Ground-state phase diagram of the Ising model on the simple cubic lattice

The infinite simple cubic lattice consists of the integer points (x, y, z), with metric R² = x² + y² + z². Each site has a spin σ = ±1, and H = Σ J σᵢσⱼ + Σ Y σᵢσⱼσₖσₗ, counting each pair once, with couplings labelled by symmetry class. Y acts on every image of the tetrahedron (0,0,0), (1,0,0), (1,1,0), (0,0,1) (24 per site).

class | R² | example | pairs per site
1 | 1 | (0,0,0) to (1,0,0) | 3
3 | 3 | (0,0,0) to (1,1,1) | 4

Bound the ground-state energy per site, E₀, for all real J₁, J₃ and Y.

With spatial averages C = ⟨σᵢσⱼ⟩ and U = ⟨σᵢσⱼσₖσₗ⟩, the energy per site is E = 3J₁C₁ + 4J₃C₃ + 24YU. An inequality that holds in every state of a small cluster can be averaged over all the cluster's symmetry images. That makes it a linear constraint on these moments in any configuration, periodic or not. Below, a, b, c, … are the values on a cluster's sites, in order, and brackets give the classes of their pairs.

On the tetrahedron a (0,0,0), b (1,0,0), c (1,1,0), d (0,0,1), add these lines, whose means follow the arrows:
  −(ad + bc) → −2C₁
  abcd → U
Over 2⁴ states the least sum is −1, so L₁ = 1 − 2C₁ + U ≥ 0.
On the sites of L₁, add:
  −ab → −C₁
  −cd → −C₃
  abcd → U
Over 2⁴ states the least sum is −1, so L₂ = 1 − C₁ − C₃ + U ≥ 0.
On the sites of L₁, add:
  −ab → −C₁
  cd → C₃
  −abcd → −U
Over 2⁴ states the least sum is −1, so L₃ = 1 − C₁ + C₃ − U ≥ 0.
On the sites of L₁, add:
  ab → C₁
  −cd → −C₃
  −abcd → −U
Over 2⁴ states the least sum is −1, so L₄ = 1 + C₁ − C₃ − U ≥ 0.
On the sites of L₁, add:
  ab → C₁
  cd → C₃
  abcd → U
Over 2⁴ states the least sum is −1, so L₅ = 1 + C₁ + C₃ + U ≥ 0.
On the sites of L₁, add:
  ad + bc → 2C₁
  abcd → U
Over 2⁴ states the least sum is −1, so L₆ = 1 + 2C₁ + U ≥ 0.
On the cube a (0,0,0), b (1,0,0), c (0,1,0), d (1,1,0), e (0,0,1), f (1,0,1), g (0,1,1), k (1,1,1), add:
  −(ab + ac + ae + bd + bf + cd + cg + dk + ef + eg + fk + gk) → −12C₁
  −(ak + bg + cf + de) → −4C₃
  abcf + abcg + abde + abdk + abeg + abfk + acde + acdk + acef + acgk + aefk + aegk + bcdf + bcdg + bdef + bdgk + befg + bfgk + cdeg + cdfk + cefg + cfgk + defk + degk → 24U
Over 2⁸ states the least sum is −8, so L₇ = 2 − 3C₁ − C₃ + 6U ≥ 0.
On the sites of L₇, add:
  ab + ac + ae + bd + bf + cd + cg + dk + ef + eg + fk + gk → 12C₁
  ak + bg + cf + de → 4C₃
  abcf + abcg + abde + abdk + abeg + abfk + acde + acdk + acef + acgk + aefk + aegk + bcdf + bcdg + bdef + bdgk + befg + bfgk + cdeg + cdfk + cefg + cfgk + defk + degk → 24U
Over 2⁸ states the least sum is −8, so L₈ = 2 + 3C₁ + C₃ + 6U ≥ 0.

These enclose a polytope with 6 vertices. As E is linear, its least value at a vertex bounds E₀ from below.

vertex | k with Lₖ = 0 | C₁ | C₃ | U | E
I | 1, 2, 3, 4 | 1 | 1 | 1 | 3J₁ + 4J₃ + 24Y
II | 1, 3, 5, 7, 8 | 1/3 | −1 | −1/3 | J₁ − 4J₃ − 8Y
III | 2, 4, 6, 7, 8 | −1/3 | 1 | −1/3 | 4J₃ − J₁ − 8Y
IV | 3, 4, 5, 6 | −1 | −1 | 1 | 24Y − 3J₁ − 4J₃
V | 1, 2, 7 | 1/2 | 1/2 | 0 | (3J₁ + 4J₃)/2
VI | 5, 6, 8 | −1/2 | −1/2 | 0 | (−3J₁ − 4J₃)/2

Periodic structures realize these:
I: σ = +1 everywhere.
II: σ = −1 only where z ≡ 0 mod 2 (2-site cell).
III: σ = −1 only where y + z ≡ 0 mod 2 (2-site cell).
IV: σ = −1 only where x + y + z ≡ 0 mod 2 (2-site cell, rock-salt order).
V: σ = +1 only at (0,0,0), with periods (2,0,0), (0,2,0), (0,0,2) (8-site cell).
VI: σ = −1 only at (0,0,0), (1,1,0), (1,0,1), with periods (2,0,0), (0,2,0), (0,0,2) (8-site cell).

As all 6 are realized, the bound is always exact. A realized vertex is a ground state wherever no adjacent vertex (in brackets) is lower:
I: J₁ + 4J₃ + 16Y ≤ 0 (II), J₁ + 8Y ≤ 0 (III), 3J₁ + 4J₃ ≤ 0 (IV), 3J₁ + 4J₃ + 48Y ≤ 0 (V).
II: J₁ + 4J₃ + 16Y ≥ 0 (I), 4J₃ ≥ J₁ (III), 8Y ≥ J₁ (IV), J₁ + 12J₃ + 16Y ≥ 0 (V), 4J₃ + 16Y ≥ 5J₁ (VI).
III: J₁ + 8Y ≥ 0 (I), J₁ ≥ 4J₃ (II), 16Y ≥ J₁ + 4J₃ (IV), 5J₁ + 16Y ≥ 4J₃ (V), 16Y ≥ J₁ + 12J₃ (VI).
IV: 3J₁ + 4J₃ ≥ 0 (I), J₁ ≥ 8Y (II), J₁ + 4J₃ ≥ 16Y (III), 3J₁ + 4J₃ ≥ 48Y (VI).
V: 3J₁ + 4J₃ + 48Y ≥ 0 (I), J₁ + 12J₃ + 16Y ≤ 0 (II), 4J₃ ≥ 5J₁ + 16Y (III).
VI: 5J₁ ≥ 4J₃ + 16Y (II), J₁ + 12J₃ ≥ 16Y (III), 48Y ≥ 3J₁ + 4J₃ (IV).

The last table starts from the box in which each moment has its own range, and admits the Lₖ by cluster size. It counts the region's vertices and those that a structure realizes. The searches whose results were kept took 2 s.

inequalities | vertices | realized | relative volume
none | 8 | 2 | 5.40
up to 4 sites | 5 | 4 | 1.20
up to 8 sites | 6 | 6 | 1.00